A one-dimensional cluster A₃BC with contact forces

The real line holds three bosons A of mass 1, one particle B of mass 2 and one particle C of mass 2. H = Σpᵢ²/2mᵢ + Σgᵢⱼδ(xᵢ − xⱼ) over ten pairs (ħ = 1), where g(AA) = −1, g(AB) = −1, g(AC) = −2 and g(BC) = 1. Is A₃BC stable, and where is the bottom E of its spectrum?

Decimal bounds, including those on the margin of stability, are rounded outwards (lower ones down, upper ones up). Percentages come from the printed bounds.

A pair of reduced mass μ has the cusp exp(−κ|x|), with κ = −μg: κ(AA) = 1 × 1/2 = 1/2, κ(AB) = 1 × 2/3 = 2/3, κ(AC) = 2 × 2/3 = 4/3 and κ(BC) = −1 × 1 = −1. So A₂ is bound at −½ × 1/2 × 1 = −1/4, AB is bound at −½ × 2/3 × 1 = −1/3 and AC is bound at −½ × 4/3 × 2 = −4/3.

Hall–Post: the internal kinetic energy is the sum of the pairs' relative ones with weights (mᵢ + mⱼ)/7, and each weight divides that pair's energy. Dropping the BC repulsion leaves E ≥ −3 × (1/4)/(2/7) − 3 × (1/3)/(3/7) − 3 × (4/3)/(3/7) = −343/24 ≥ −14.2917.

Barta: E is at least the least Hψ/ψ of any positive ψ. The product ψ of the ten cusps cancels every δ, and decays in each gap at the rate a = Σκ of the pairs spanning it. With vᵢ = −∂ᵢ ln ψ/mᵢ, the ten orderings up to reflection have
ordering | a | v | Hψ/ψ = −Σ½mv² | probability
AAABC | 3, 5, 6, 3 | −3, −2, −1, 3/2, 3/2 | −23/2 | 5/218
AAACB | 3, 5, 6, 1 | −3, −2, −1, 5/2, 1/2 | −27/2 | 15/218
AABAC | 3, 5, 10/3, 3 | −3, −2, 5/6, 1/3, 3/2 | −19/2 | 9/218
AABCA | 3, 5, 10/3, 3 | −3, −2, 5/6, 1/6, 3 | −211/18 | 9/218
AACAB | 3, 5, 8/3, 1 | −3, −2, 7/6, 5/3, 1/2 | −19/2 | 135/872
AACBA | 3, 5, 8/3, 3 | −3, −2, 7/6, −1/6, 3 | −223/18 | 45/872
ABAAC | 3, 8/3, 10/3, 3 | −3, 1/6, −2/3, 1/3, 3/2 | −127/18 | 135/1744
ABACA | 3, 8/3, 10/3, 3 | −3, 1/6, −2/3, 1/6, 3 | −167/18 | 135/1744
ACAAB | 3, 10/3, 8/3, 1 | −3, −1/6, 2/3, 5/3, 1/2 | −115/18 | 405/1744
BAAAC | 1, 8/3, 10/3, 3 | −1/2, −5/3, −2/3, 1/3, 3/2 | −25/6 | 405/1744
The least value, in AAACB, proves E ≥ −27/2 = −13.5000. The probabilities go as 1/Πa, and averaging gives E ≤ −1721/218 ≤ −7.8944.

The v need not be a gradient. Squaring ∂ᵢ + mᵢvᵢ proves E ≥ −max Σ½mv² whenever the separation speeds of two neighbours, before and after their exchange, add up to at least −2g: 2 for AA, 2 for AB, 4 for AC and −2 for BC. The optimum rounds to this, with v reversed and negated in mirror images.
ordering | v | Σ½mv²
AAABC | −2.71, −1.71, −0.71, 1.52, 1.05 | 8.79905
AAACB | −2.59, −1.59, −0.59, 1.96, 0.43 | 8.81865
AABAC | −2.8, −1.8, 0.44, 0.21, 1.76 | 8.85325
AABCA | −2.66, −1.66, 0.83, 0.08, 2.53 | 8.81135
AACAB | −2.87, −1.87, 0.38, 1.83, 1.06 | 8.80935
AACBA | −2.56, −1.56, 1.02, −0.23, 2.54 | 8.8127
ABAAC | −2.82, −0.47, −0.71, 0.29, 2.08 | 8.8176
ABACA | −2.8, −0.28, −0.77, 0.65, 2.86 | 8.80715
ACAAB | −2.99, −0.99, 0.76, 1.76, 1.24 | 8.82535
BAAAC | −1.32, −1.67, −0.67, 0.33, 2.33 | 8.84465
In AACAB, for instance, AA has 2 × 1 = 2, AC has 2.25 + 1.75 = 4 with ACAAB, CA has 1.45 + 2.55 = 4 with AAACB and AB has −0.77 + 2.77 = 2 with AACBA. Hence E ≥ −8.85325.

For an upper bound, let the rate in a gap depend freely on the two groups that it separates: a = 2.8 for A–A₂BC, 1.8 for B–A₃C, 3.8 for C–A₃B, 4.7 for A₂–ABC, 3.4 for AB–A₂C, 4.1 for AC–A₂B and 5.6 for BC–A₃.
ordering | probability | v | Σ½mv² | contacts Σga
AAABC | 0.0427 | −2.8, −1.9, −0.9, 0.9, 1.9 | 10.55 | −2.8 − 4.7 − 5.6 + 3.8 = −9.3
AAACB | 0.0902 | −2.8, −1.9, −0.9, 1.9, 0.9 | 10.55 | −2.8 − 4.7 − 11.2 + 1.8 = −16.9
AABAC | 0.0583 | −2.8, −1.9, 0.3, 0.3, 1.9 | 9.470 | −2.8 − 4.7 − 4.1 − 7.6 = −19.2
AABCA | 0.0792 | −2.8, −1.9, 0.3, 0.65, 2.8 | 10.16 | −2.8 − 4.7 + 4.1 − 5.6 = −9
AACAB | 0.1485 | −2.8, −1.9, 0.65, 1.6, 0.9 | 8.238 | −2.8 − 9.4 − 6.8 − 1.8 = −20.8
AACBA | 0.0955 | −2.8, −1.9, 0.65, 0.3, 2.8 | 10.16 | −2.8 − 9.4 + 3.4 − 2.8 = −11.6
ABAAC | 0.0806 | −2.8, −0.3, −0.7, 0.3, 1.9 | 7.910 | −2.8 − 3.4 − 4.1 − 7.6 = −17.9
ABACA | 0.1094 | −2.8, −0.3, −0.7, 0.65, 2.8 | 8.598 | −2.8 − 3.4 − 8.2 − 5.6 = −20
ACAAB | 0.1702 | −2.8, −0.65, 0.7, 1.6, 0.9 | 6.678 | −5.6 − 8.2 − 3.4 − 1.8 = −19
BAAAC | 0.1254 | −0.9, −1.6, −0.7, 0.3, 1.9 | 5.990 | −1.8 − 3.4 − 4.1 − 7.6 = −16.9
The unrounded entries give E ≤ −8.5172, and sums of 3, 8 and 24 such functions, with identical particles told apart and then symmetrized, give −8.5546, −8.6109 and −8.6279 (4.0 s).

Against E ≤ −8.6279, relative gaps are 66% for Hall–Post, 56% for Barta and 2.2% for the unrounded v, whose bound is −8.8190 (30 ms). Dropping the BC repulsion lowers that to −9.798. Uncertified, the optimum's multipliers (and the trial state) give probability 0.134 (0.158) to ACAAB, 0.141 (0.150) to AACAB and 0.118 (0.113) to ABACA, the trial state's three likeliest orderings, while ⟨δ⟩ is 1.33 (1.32) for AA, 1.20 (1.16) for AB, 1.79 (1.78) for AC and 0.69 (0.88) for BC.

The same bound on the fragments gives thresholds of at least −7.1147 for B + A₃C, at least −4.4200 for A + A₂BC, at least −3.9553 for AB + A₂C, at least −2.9163 for C + A₃B, at least −2.5557 for AC + A₂B, at least −1.8845 for A₂ + ABC and −1 for BC + A₃. So A₃BC is stable, by at least 1.5132, or about 18% of |E|.